Is the CCSD density matrix that of any state? Fluorodiazomethane (FCHNN) with C–F at 2.7 Å, (8e, 8o)

The model geometry is planar Cs, with these bond lengths in Å: N1–N2 1.15; C–N2 1.28; C–F 1.33; C–H 1.08. Angles: N1–N2–C 180°, F–C–N2 119°, H–C–N2 121°. From there C–F is set to 2.7 Å, the pieces moving rigidly. H is the Coulomb Hamiltonian of 8 electrons in the 8 natural orbitals of a ¹A′ CASSCF/cc-pVDZ solution, with 11 inner orbitals (9 a′, 2 a″) kept full. This finite model is defined by its integrals in double precision, and its lower bounds say nothing about the continuum.

Orbitals (Cs labels; main atomic weights):
1 (a′): σ(C–H); H 1s 39%, C 2p 32%
2 (a′): in-plane π(N1–N2); N2 2p 57%, N1 2p 34%
3 (a″): nonbonding π; N1 2p 57%, C 2p 41%
4 (a′): σ(C–F); F 2p 55%, C 2p 29%
5 (a′): σ*(C–F); F 2p 45%, C 2p 35%
6 (a″): π*(N1–N2, C–N2); N2 2p 36%, C 2p 30%, N1 2p 30%
7 (a′): in-plane π*(N1–N2); N1 2p 50%, N2 2p 39%
8 (a′): σ*(C–H); H 1s 53%, C 2p 28%

The determinant Φ with occupations |22220000⟩ lies at −246.3828 hartree. E is H's lowest singlet eigenvalue, in millihartree (mEh) from there, and −E will be called the correlation energy. Which positivity conditions do the CCSD moments break, and does that take the CCSD energy below E?

Energy bounds are rounded outwards (lower ones down, upper ones up), and the Hartree–Fock, MP2, CCSD and CCSD(T) energies towards E. The bounds' gaps, and the percentages that follow, come from the printed numbers.

⟨H⟩ is linear in the one- and two-electron density matrices (the moments), so its minimum under conditions that every state obeys is a lower bound, here certified in interval arithmetic. The minimizing moments are called the optimum. With annihilators a, occupations n = a†a and their total N, ⟨B†B⟩ ≥ 0 for any linear combination B of monomials aa (D), a†a† (Q) or a†a (G). For aaa (T1) or a†aa (T2), the three-electron terms cancel in ⟨B†B + BB†⟩ ≥ 0. The moments are spin-invariant, and obey the sum rules ⟨X(N − 8)⟩ = ⟨XS_z⟩ = 0 for X = 1 or a†a.

Full CI (924 ¹A′ functions) gives a state Ψ with the leading weights |22220000⟩ 0.603, |22202000⟩ 0.300, |22020200⟩ 0.019, |20220020⟩ 0.011, |21211010⟩ 0.0093, |22002200⟩ 0.0091. Another singlet lies only about 44 mEh higher, so an optimum may resemble a mixture of states more than Ψ. Ψ proves E ≤ −291.002 and is numerically exact, so a lower bound's gap to that is its own slack. MP2, CCSD (iterated from the CISD amplitudes) and CCSD(T) are floating-point values for the same H, on the restricted Hartree–Fock solution that Φ relaxes to. Its HOMO–LUMO gap is 0.30 hartree. In mEh from Φ, it lies at −14.923, MP2 at −197.459, CCSD at −282.248 and CCSD(T) at −295.069.

The CCSD moments are symmetrized matrix elements between its left (Λ) and right states. They obey the sum rules and give its energy, but since the two states differ, squares need not be positive. Like the optima, they are uncertified. In this selection, n with no arrow counts both spins, and S is an orbital's spin.
rounded mean of | Ψ | CCSD | DQG+T1+T2 | DQG
n₁ | 1.981 | 1.983 | 1.980 | 1.975
n₂ | 1.931 | 1.932 | 1.929 | 1.917
n₃ | 1.909 | 1.918 | 1.902 | 1.787
n₄ | 1.327 | 1.352 | 1.327 | 1.352
n₅ | 0.674 | 0.650 | 0.676 | 0.740
n₆ | 0.090 | 0.081 | 0.095 | 0.110
n₇ | 0.071 | 0.068 | 0.074 | 0.097
n₈ | 0.017 | 0.015 | 0.017 | 0.023
a†₅↑a†₅↓a₄↓a₄↑ | −0.455 | −0.453 | −0.453 | −0.416
a†₆↑a†₆↓a₃↓a₃↑ | −0.169 | −0.171 | −0.170 | −0.164
a†₇↑a†₇↓a₂↓a₂↑ | −0.132 | −0.134 | −0.133 | −0.167
S₃·S₆ | −0.012 | −0.007 | −0.013 | −0.016
S₄·S₇ | −0.009 | −0.009 | −0.009 | −0.011

An eigenvalue is the least value of a condition's mean square over B with coefficients of norm 1. For the CCSD moments:
condition | eigenvalue | its operator B
D | −0.0021 | 0.62 a₇↓a₅↑ − 0.62 a₇↑a₅↓ − 0.31 a₇↓a₇↑ − 0.23 a₅↓a₅↑ − 0.19 a₄↓a₄↑ + …
Q | −0.0020 | 0.64 a†₂↑a†₄↓ − 0.64 a†₂↓a†₄↑ − 0.25 a†₂↑a†₂↓ − 0.24 a†₄↑a†₄↓ − 0.18 a†₅↑a†₅↓ + …
G | −0.0037 | 0.42 a†₃↑a₆↑ + 0.42 a†₃↓a₆↓ + 0.38 a†₄↑a₇↑ + 0.38 a†₄↓a₇↓ + 0.37 a†₂↑a₅↑ + …
T1 | −0.00057 | 0.38 a₇↑a₄↓a₄↑ − 0.30 a₇↑a₅↓a₂↑ + 0.29 a₅↓a₅↑a₂↑ − 0.26 a₅↑a₄↓a₄↑ + 0.23 a₅↑a₄↓a₂↑ + …
T2 | −0.015 | 0.56 a†₄↓a₅↓a₅↑ − 0.44 n₅↓a₄↑ − 0.44 n₅↑a₄↑ + 0.31 n₄↓a₄↑ − 0.18 n₇↑a₄↑ + …

CCSD violates D, for example on orbitals 2 [in-plane π(N1–N2)], 4 [σ(C–F)], 5 [σ*(C–F)] and 7 [in-plane π*(N1–N2)]. Take B₁ = a₄↑a₂↑ and B₂ = a₇↑a₅↑.
rounded mean of | Ψ | CCSD
B₁†B₁ = n₂↑n₄↑ | 0.63859 | 0.64280
B₂†B₂ = n₅↑n₇↑ | 0.00983 | 0.00082
B₁†B₂ = a†₂↑a†₄↑a₇↑a₅↑ | −0.02589 | −0.02717
In the last column the cross term's size exceeds the Cauchy–Schwarz limit √(0.64280×0.00082) = 0.02296. For B = B₁ + 18B₂, ⟨B†B⟩ = 0.64280 + 324×0.00082 − 36×0.02717 = −0.06964, against 2.89147 in Ψ.

CCSD violates Q, for example on orbitals 2 [in-plane π(N1–N2)], 4 [σ(C–F)], 5 [σ*(C–F)] and 7 [in-plane π*(N1–N2)]. Take B₁ = a†₅↑a†₇↓, B₂ = a†₅↓a†₇↑ and B₃ = a†₂↑a†₄↓.
rounded mean of | Ψ | CCSD
B₁†B₁ = (1−n₅↑)(1−n₇↓) = 1 − n₅↑ − n₇↓ + n₅↑n₇↓ | 0.6429 | 0.6490
B₂†B₂ = (1−n₅↓)(1−n₇↑) = 1 − n₅↓ − n₇↑ + n₅↓n₇↑ | 0.6429 | 0.6490
B₃†B₃ = (1−n₂↑)(1−n₄↓) = 1 − n₂↑ − n₄↓ + n₂↑n₄↓ | 0.0142 | 0.0075
B₁†B₂ = a₇↓a₅↑a†₅↓a†₇↑ = a†₅↓a†₇↑a₇↓a₅↑ | −0.0055 | −0.0072
B₁†B₃ = a₇↓a₅↑a†₂↑a†₄↓ = a†₂↑a†₄↓a₇↓a₅↑ | −0.0508 | −0.0635
B₂†B₃ = a₇↑a₅↓a†₂↑a†₄↓ = a†₂↑a†₄↓a₇↑a₅↓ | 0.0249 | 0.0363
For B = 2B₁ − B₂ + 18B₃, the last column gives ⟨B†B⟩ = 4×0.6490 + 0.6490 + 324×0.0075 + 4×0.0072 − 72×0.0635 − 36×0.0363 = −0.1750, against 3.2833 in Ψ.

CCSD violates G, for example on orbitals 2 [in-plane π(N1–N2)], 3 [nonbonding π], 4 [σ(C–F)], 5 [σ*(C–F)] and 6 [π*(N1–N2, C–N2)]. Take B₁ = a†₅↓a₃↓, B₂ = a†₄↑a₆↑ and B₃ = a†₂↑a₆↑.
rounded mean of | Ψ | CCSD
B₁†B₁ = n₃↓(1−n₅↓) = n₃↓ − n₃↓n₅↓ | 0.6347 | 0.6368
B₂†B₂ = (1−n₄↑)n₆↑ = n₆↑ − n₄↑n₆↑ | 0.0168 | 0.0025
B₃†B₃ = (1−n₂↑)n₆↑ = n₆↑ − n₂↑n₆↑ | 0.0052 | 0.0020
B₁†B₂ = a†₃↓a₅↓a†₄↑a₆↑ = a†₃↓a†₄↑a₆↑a₅↓ | −0.0329 | −0.0394
B₁†B₃ = a†₃↓a₅↓a†₂↑a₆↑ = −a†₂↑a†₃↓a₆↑a₅↓ | 0.0119 | 0.0104
B₂†B₃ = −n₆↑a†₂↑a₄↑ | 0.0006 | 0.0005
For B = B₁ + 12B₂ − 6B₃, the last column gives ⟨B†B⟩ = 0.6368 + 144×0.0025 + 36×0.0020 − 24×0.0394 − 12×0.0104 − 144×0.0005 = −0.0736, against 2.2223 in Ψ.

CCSD violates T2, for example on orbitals 3 [nonbonding π], 4 [σ(C–F)] and 5 [σ*(C–F)]. Take B₁ = a†₄↓a₅↓a₅↑, B₂ = n₃↑a₄↑, B₃ = n₅↑a₄↑ and B₄ = n₅↓a₄↑, with {B₁†, B₂} = 0 (braces are anticommutators).
rounded mean of | Ψ | CCSD
{B₁†, B₁} = (1−n₄↓)n₅↑n₅↓ + n₄↓(1−n₅↑)(1−n₅↓) = n₄↓ − n₄↓n₅↑ − n₄↓n₅↓ + n₅↑n₅↓ | 0.9699 | 0.9693
{B₂†, B₂} = n₃↑n₄↑ + n₃↑(1−n₄↑) | 0.9546 | 0.9591
{B₃†, B₃} = n₄↑n₅↑ + (1−n₄↑)n₅↑ | 0.3368 | 0.3250
{B₄†, B₄} = n₄↑n₅↓ + (1−n₄↑)n₅↓ | 0.3368 | 0.3250
{B₁†, B₃} = a†₅↑a₅↑a₄↑a†₅↑a†₅↓a₄↓ = −a†₅↑a†₅↓a₄↓a₄↑ | 0.4549 | 0.4527
{B₁†, B₄} = a†₅↓a₅↓a₄↑a†₅↑a†₅↓a₄↓ = −a†₅↑a†₅↓a₄↓a₄↑ | 0.4549 | 0.4527
{B₂†, B₃} = n₃↑n₄↑n₅↑ + n₃↑(1−n₄↑)n₅↑ = n₃↑n₅↑ | 0.3199 | 0.3223
{B₂†, B₄} = n₃↑n₄↑n₅↓ + n₃↑(1−n₄↑)n₅↓ = n₃↑n₅↓ | 0.3211 | 0.3237
{B₃†, B₄} = n₄↑n₅↑n₅↓ + (1−n₄↑)n₅↑n₅↓ = n₅↑n₅↓ | 0.3240 | 0.3107
For B = 8B₁ + 6B₂ − 9B₃ − 9B₄, the last column gives ⟨B†B + BB†⟩ = 64×0.9693 + 36×0.9591 + 81×0.3250 + 81×0.3250 − 144×0.4527 − 144×0.4527 − 108×0.3223 − 108×0.3237 + 162×0.3107 = −0.5994, against 3.2496 in Ψ.

The lower bounds L are:
conditions | L | gap over −E | seconds
DQ | −1439.804 | 395% | 0.3
DQG | −315.823 | 8.5% | 0.3
DQG+T1 | −299.491 | 2.9% | 0.8
DQG+T1+T2 | −292.742 | 0.60% | 4.2
Each comes with an identity ⟨H⟩ − L = a sum of squares, which holds for any moments that obey the sum rules. Split by condition, the certificates found give, in mEh:
certificate | moments | D | Q | G | T1 | T2 | rounding | ⟨H⟩ − L
DQ | Ψ | 496.439 | 652.362 | – | – | – | 0.001 | 1148.802
DQ | CCSD | 500.114 | 657.442 | – | – | – | 0.000 | 1157.556
DQG | Ψ | 4.351 | 4.157 | 16.313 | – | – | 0.000 | 24.821
DQG | CCSD | 4.516 | 4.129 | 24.930 | – | – | 0.000 | 33.575
DQG+T1 | Ψ | 0.906 | 0.495 | 3.063 | 4.025 | – | 0.000 | 8.489
DQG+T1 | CCSD | 0.875 | 0.693 | 8.950 | 6.724 | – | 0.001 | 17.243
DQG+T1+T2 | Ψ | 0.007 | 0.051 | 0.619 | 0.092 | 0.970 | 0.001 | 1.740
DQG+T1+T2 | CCSD | 0.037 | 0.349 | 3.434 | 0.214 | 6.460 | 0.000 | 10.494

CCSD is at least 8.754 mEh above E (about 3.0% of −E), although no state has its moments. Only DQG+T1+T2 shows that CCSD(T) is below E, and puts it at least 2.327 mEh below (about 0.80% of −E). MP2 is at least 93.543 mEh above E (about 32% of −E).